Temple and Lehmann bounds for the Gaussian well in the p wave

In the continuum in three dimensions, H = −∇² + V(r) (ħ = 1, mass ½), with V(r) = −25e^(−r²). Bound the lowest level E with ℓ = 1, using N-term polynomials in r times r² e^(−2.5r) or in r² times r² e^(−1.5r²) as reduced radial functions. Errors are relative to the binding energy.

Bounds are rounded outwards (lower ones down, upper ones up). Errors and the gap come from the printed numbers.

Temple's bound, E ≥ ⟨H⟩ − σ²/(ρ − ⟨H⟩) with σ² = ⟨H²⟩ − ⟨H⟩², follows from (H − E)(H − ρ) ≥ 0. It needs a ρ above ⟨H⟩ and no higher than the rest of this sector's spectrum. Bargmann's limit on the number of levels, ∫ r max(−V, 0) dr/3 ≈ 4.167, doesn't exclude a second one, but a validated node count does, so ρ = 0. For reference, node counting gives −4.838608 < E < −4.838607. The tables give the N-term Ritz upper bound, that state's variance and Temple bound, and Lehmann's lower bound. Brackets give errors from the middle of the node count's interval.

For u = r² e^(−2.5r), Hu/u = 10/r − 6.25 − 25e^(−r²). ⟨1/r⟩ = 5/4 = 1.25 and ⟨e^(−r²)⟩ ≈ 0.4270224, so ⟨H⟩ ≈ −4.42556. The square is 100/r² − 125/r + 39.0625 − 500e^(−r²)/r + 312.5e^(−r²) + 625e^(−2r²), so ⟨H²⟩ ≈ 208.333 − 156.250 + 39.063 − 346.250 + 133.444 + 155.685 ≈ 34.03 and σ² ≈ 14.44. Temple subtracts 14.44/4.426 ≈ 3.263.
With u normalized and ru added, the matrices of 1, H and H² are S ≈ [[1, 1], [1, 1.2]], H ≈ [[−4.42556, −4.18613], [−4.18613, −3.34856]] and G ≈ [[34.0252, 18.2523], [18.2523, 22.1669]]. From the unrounded entries, Ritz's equation is λ² + 1.43484λ − 13.5222 ≈ 0. Lehmann's bound, the best Temple bound in the span, is the root below ρ of det(G − ρH − λ(H − ρS)), here λ² − 21.8985λ − 155.702 ≈ 0.
N | Ritz | its σ² | its Temple bound | Lehmann
1 | −4.42 (8.7%) | 14.44 | −7.69 (59%) | −7.69 (59%)
2 | −4.46 (7.8%) | 19.47 | −8.83 (82%) | −5.66 (17%)
3 | −4.66 (3.7%) | 5.92 | −5.94 (23%) | −5.19 (7.3%)
4 | −4.808 (0.63%) | 0.749 | −4.97 (2.7%) | −4.96 (2.5%)
6 | −4.8305 (0.17%) | 1.21 | −5.09 (5.2%) | −4.902 (1.3%)
8 | −4.8373 (0.027%) | 0.0703 | −4.852 (0.28%) | −4.8431 (0.093%)
At N = 8 (0.8 s), the Ritz state's innermost 1% of probability carries 41% of σ², and its outermost 1% carries 11%.

For u = r² e^(−1.5r²), Hu/u = 15 − 9r² − 25e^(−r²). ⟨r²⟩ = 5/6 ≈ 0.8333333 and ⟨e^(−r²)⟩ = 9√3/32 ≈ 0.4871393, so ⟨H⟩ ≈ −4.67848. The square is 225 − 270r² + 81r⁴ − 750e^(−r²) + 450r²e^(−r²) + 625e^(−2r²), so ⟨H²⟩ ≈ 225.0000 − 225.0000 + 78.7500 − 365.3545 + 137.0079 + 174.2843 ≈ 24.6877 and σ² ≈ 2.7995. Temple subtracts 2.7995/4.6785 ≈ 0.5984.
Adding r²u gives S ≈ [[1, 0.833333], [0.833333, 0.972222]], H ≈ [[−4.67848, −3.86155], [−3.86155, −1.86844]] and G ≈ [[24.6877, 22.2487], [22.2487, 30.0144]]. From the unrounded entries, Ritz's equation is λ² − 0.0682336λ − 22.2124 ≈ 0. Lehmann's is λ² − 2.38571λ − 39.8665 ≈ 0.
N | Ritz | its σ² | its Temple bound | Lehmann
1 | −4.678 (3.3%) | 2.80 | −5.28 (9.1%) | −5.28 (9.1%)
2 | −4.679 (3.3%) | 2.75 | −5.27 (8.9%) | −5.24 (8.3%)
3 | −4.8290 (0.20%) | 0.184 | −4.868 (0.61%) | −4.864 (0.52%)
4 | −4.8298 (0.18%) | 0.213 | −4.874 (0.73%) | −4.860 (0.44%)
6 | −4.83777 (0.017%) | 0.0224 | −4.8425 (0.080%) | −4.8403 (0.035%)
8 | −4.83848 (0.0026%) | 0.00330 | −4.83917 (0.012%) | −4.83880 (0.0040%)
At N = 8 (40 ms), the Ritz state's innermost 1% of probability carries 7% of σ², and its outermost 1% carries 56%.

With ρ = 0, the tables give at best −4.83880 ≤ E ≤ −4.83848, a gap of 0.0066%.